An electron and a repulsive charge in a disc with a harmonic potential: Temple and Lehmann bounds

In effective atomic units, H = −½∇² + 1/r + 2r² acts in the 2D continuum region r < 1.5, with ψ = 0 at r = 1.5. States go as e^(imφ). Enclose E, the lowest level with m = −1. Levels are counted within that sector.

Bounds, including intermediate ones, are rounded outwards (lower ones down, upper ones up). Gaps and percentages come from the printed numbers.

If E < ρ ≤ E₂, the second level, then (H − E)(H − ρ) ≥ 0. That gives Temple's E ≥ ⟨H⟩ − variance/(ρ − ⟨H⟩) whenever ⟨H⟩ < ρ. Since 1/r + 2r² ≥ 2.37, and the second level without it is at least 10.93, E₂ ≥ 13.30. Take ρ = 13.3.

Put r = 1.5x and write the radial function as r f(x). On 0 < x < 1,
  Hf = [−4x f″ − 12f′ + (12 + 81x³)f]/(18x).
The measure is x³ dx, and f needs f(1) = 0. The first three basis functions are
  f₁ = 1 − x,  Hf₁ = (4/3)/x − 2/3 + (9/2)x² − (9/2)x³
  f₂ = x − x²,  Hf₂ = −(2/3)/x + 22/9 − (2/3)x + (9/2)x³ − (9/2)x⁴
  f₃ = x² − x³,  Hf₃ = −16/9 + 4x − (2/3)x² + (9/2)x⁴ − (9/2)x⁵
i, j | ⟨fᵢ, fⱼ⟩ | ⟨fᵢ, Hfⱼ⟩ | ⟨Hfᵢ, Hfⱼ⟩
1, 1 | 1/60 | 527/5040 | 21797/30240
1, 2 | 1/105 | 157/2520 | 30431/62370
2, 2 | 1/168 | 677/15120 | 11201/23760
1, 3 | 1/168 | 23/560 | 193553/498960
2, 3 | 1/252 | 197/5940 | 469387/1081080
3, 3 | 1/360 | 739/27720 | 957479/2162160

Alone, f₁ has ⟨H⟩ = 527/84 ≈ 6.2738 and variance 3.887. Subtracting 3.887/7.026 ≈ 0.5532 gives E ≥ 5.720.
The 2×2 secular equation 648ε² − 13866ε + 60991 = 0 has roots 6.1882 and 15.210 (rounded up), so E ≤ 6.1882. Lehmann's vector, which maximizes the Temple bound, is near
  f = 2f₁ − f₂ = 2 − 3x + x²,
  Hf = (10/3)/x − 34/9 + (2/3)x + 9x² − (27/2)x³ + (9/2)x⁴,
with ⟨H⟩ = 3233/522 ≈ 6.193 and variance 2.279. Subtracting 2.279/7.107 ≈ 0.321 gives E ≥ 5.872.
The 3×3 secular equation ε³ − 51.5758ε² + 733.753ε − 2787.93 ≈ 0 has roots 6.1195, 14.919 and 30.538 (rounded up), so E ≤ 6.1195. Lehmann's vector is near
  f = f₁ + 2f₂ − 2f₃ = 1 + x − 4x² + 2x³,
  Hf = 70/9 − (28/3)x + (35/6)x² + (9/2)x³ − 18x⁴ + 9x⁵,
with ⟨H⟩ = 11637/1892 ≈ 6.1506 and variance 0.3903. Subtracting 0.3903/7.149 ≈ 0.0546 gives E ≥ 6.0960.

More polynomials close the gap, which is given relative to Δ = E₂ − E ≈ 8.07:
functions | Ritz upper | Temple with Ritz's vector | Lehmann lower | gap/Δ | seconds
1 | 6.28 | 5.72 | 5.72 | 0.069 | 0.002
2 | 6.19 | 5.86 | 5.87 | 0.040 | 0.004
3 | 6.120 | 6.041 | 6.096 | 0.0030 | 0.003
4 | 6.1130 | 6.1066 | 6.1093 | 4.6e-4 | 0.004
6 | 6.112576 | 6.112558 | 6.112565 | 1.4e-6 | 0.007
8 | 6.112575350 | 6.112575326 | 6.112575339 | 1.4e-9 | 0.009

The lower bound that each floor gives, with three functions (the last is min Hψ/ψ for a polynomial with one node):
floor | ρ | Lehmann
potential's minimum | 13.3 | 6.0967
local energy | 14.18 | 6.1044
At ρ = 13.3, raising the lower bound from 6.096 to 6.112575339 closes 69% of the 3-function gap.

Local-energy bounds on the same level as the outer wall moves:
outer wall's r | lower | upper
1.05 | 9.3363 | 9.3364
1.35 | 6.7560 | 6.7561
1.5 | 6.1125 | 6.1126
1.95 | 5.3238 | 5.3239